A donor in a flat parabolic wire and a perpendicular magnetic field

The confinement has ω_x = 0.5, and B = 0.5 lies along z. In effective atomic units and without spin, H = ½(p + A)² + 0.125x² − 1/r, with A = (0, ½x). Enclose E, the second level with even parity under (x, y) → (−x, −y), in the 2D continuum.

Bounds, including intermediate ones, are rounded outwards (lower ones down, upper ones up). Gaps and percentages come from the printed numbers.

Expanded, H = H₀ − 1/r with H₀ = ½p² + 0.25x² + ½x p_y. Its normal modes have Ω⁴ − 0.5Ω² = 0, or Ω = 0 and 0.7071. So its spectrum in the sector starts at E₀ ≈ 0.3536.

Giving 0.245p² to the attraction puts its level n = 3/2 at −(2/9)/0.49. Then H₀ − 0.245p² has Ω⁴ − 0.255Ω² = 0, or Ω = 0 and 0.50498, so it's at least 0.2524. Together, E ≥ −0.2012.

To prove E ≥ ε, show that H − ε has at most one negative eigenvalue. For a share t of the kinetic energy, write H − ε = [t(p² + λ²)/2 − 1/r] + W. The bracket is diagonal in the Sturmians, which are Coulomb functions with the common exponent λ and ⟨1/r⟩ = 1. Its entries are tλn − 1, with n = radial nodes + |m| + ½, so only the first few are negative. If W ≥ 0, then W ≥ WP(PWP)⁻¹PW for any projector P (Aronszajn), and with P on a few Sturmians that leaves a finite matrix. For one function φ, with w = ⟨s, Wφ⟩ on each Sturmian s, the determinant changes sign, so that one negative eigenvalue is lifted, if ⟨φ, Wφ⟩ + Σw²/(tλn − 1) < 0. Sturmians left out of a table have w = 0.

Take t = 0.33, λ = 1.5 and ε = −0.09. Then H₀ − 0.165p² has Ω⁴ − 0.335Ω² = 0, or Ω = 0 and 0.57879, so it's at least 0.28939. That is at least ε + tλ²/2 = 0.28125, so W ≥ 0. For the single Sturmian φ with n, m = 3/2, 0,
  Wφ = [1.5075/r − 1.035 + 0.25x² + ½x p_y]φ.
The table has each operator's element between s and φ at λ = 1. By scaling, w is their sum with the weights −1.035/1.5 = −0.69, 0.25/1.5³ ≈ 0.074074 and 0.5/1.5 ≈ 0.33333, plus 1.5075 for s = φ.
s (n, m) | overlap | x² | x p_y | w | tλn − 1 | w²/(tλn − 1)
1/2, 0 | −1/2 | −9/8 | 0 | 0.2617 | −0.7525 | −0.09101
3/2, 0 | 3/2 | 39/8 | 0 | 0.8336 | −0.2575 | −2.699
5/2, 0 | −1 | −63/8 | 0 | 0.1067 | 0.2375 | 0.04794
5/2, 2 | 0 | −25√6/16 | −√6/4 | −0.4876 | 0.2375 | 1.001
5/2, −2 | 0 | −25√6/16 | √6/4 | −0.07938 | 0.2375 | 0.02653
7/2, 0 | 0 | 45/8 | 0 | 0.4167 | 0.7325 | 0.2370
7/2, 2 | 0 | 11√30/16 | √30/8 | 0.5071 | 0.7325 | 0.3511
7/2, −2 | 0 | 11√30/16 | −√30/8 | 0.05072 | 0.7325 | 0.0035
9/2, 0 | 0 | −3/2 | 0 | −0.1111 | 1.2275 | 0.01006
9/2, 2 | 0 | −3√10/8 | 0 | −0.08784 | 1.2275 | 0.0063
9/2, −2 | 0 | −3√10/8 | 0 | −0.08784 | 1.2275 | 0.0063
The last column and ⟨φ, Wφ⟩ = 0.8336 add up to −0.27 < 0. That lifts one of the two negative eigenvalues, so E ≥ −0.09.

Now P takes all Sturmians with n ≤ N. The upper bound is Rayleigh–Ritz's in the same shells, with its own λ, and both are checked in interval arithmetic.
N | functions | λ | t | lower | upper | gap/binding | seconds, given λ
3/2 | 2 | 1.2 | 0.37 | 0.014 | 0.63 | 2.3 | 0.03
5/2 | 5 | 1 | 0.432 | 0.047 | 0.23 | 0.69 | 0.02
9/2 | 13 | 1.2 | 0.31 | 0.070 | 0.124 | 0.20 | 0.03
13/2 | 25 | 1.5 | 0.21 | 0.0775 | 0.098 | 0.077 | 0.03
19/2 | 50 | 1.5 | 0.206 | 0.0832 | 0.0899 | 0.025 | 0.06
27/2 | 98 | 2 | 0.1227 | 0.0856 | 0.08713 | 0.0057 | 0.1
39/2 | 200 | 2 | 0.122 | 0.086683 | 0.086782 | 3.7e-4 | 0.2
55/2 | 392 | 2.5 | 0.08 | 0.0867684 | 0.08677031 | 7.2e-6 | 0.3
73/2 | 685 | 3 | 0.057 | 0.086770160 | 0.086770174 | 5.2e-8 | 1
With E₀ ≈ 0.3535533906, the binding energy obeys 0.266783216 ≤ E₀ − E ≤ 0.266783231, and relative gaps use its lower end. The earlier lower bounds fall short of the best upper one by 108% (shared kinetic energy) and 66% (one-function projection).

Keeping only the lowest angular momenta, at N = 39/2 and the same λ, with t searched afresh:
max abs(m) | its weight in ψ at N = 73/2 (uncertified) | lower | upper
0 | 0.4784 | −0.09 | 0.50
2 | 0.4570 | 0.063 | 0.162
4 | 0.0488 | 0.076 | 0.113
6 | 0.0118 | 0.0797 | 0.0958
8 | 0.0030 | 0.0829 | 0.0899

The best Ritz function's moments (uncertified) are ⟨1/r⟩ ≈ 0.447, ⟨x²⟩ ≈ 0.854, ⟨y²⟩ ≈ 9.46 and ⟨L_z⟩ ≈ −0.0399.

Other levels, bounded the same way:
sector | level | lower | upper | level − E ≥ | ≤
odd m | 1 | −0.10073 | −0.10072 | −0.18751 | −0.18749
even m | 1 | −1.96628 | −1.96627 | −2.05306 | −2.05304

Varying a factor on the confining frequencies:
factor | E₀ | binding at least | at most
0.3 | 0.2610 | 0.32670 | 0.32671
0.7 | 0.3052 | 0.28188 | 0.28189
1 | 0.3536 | 0.26678 | 0.26679
1.4 | 0.4301 | 0.25602 | 0.25604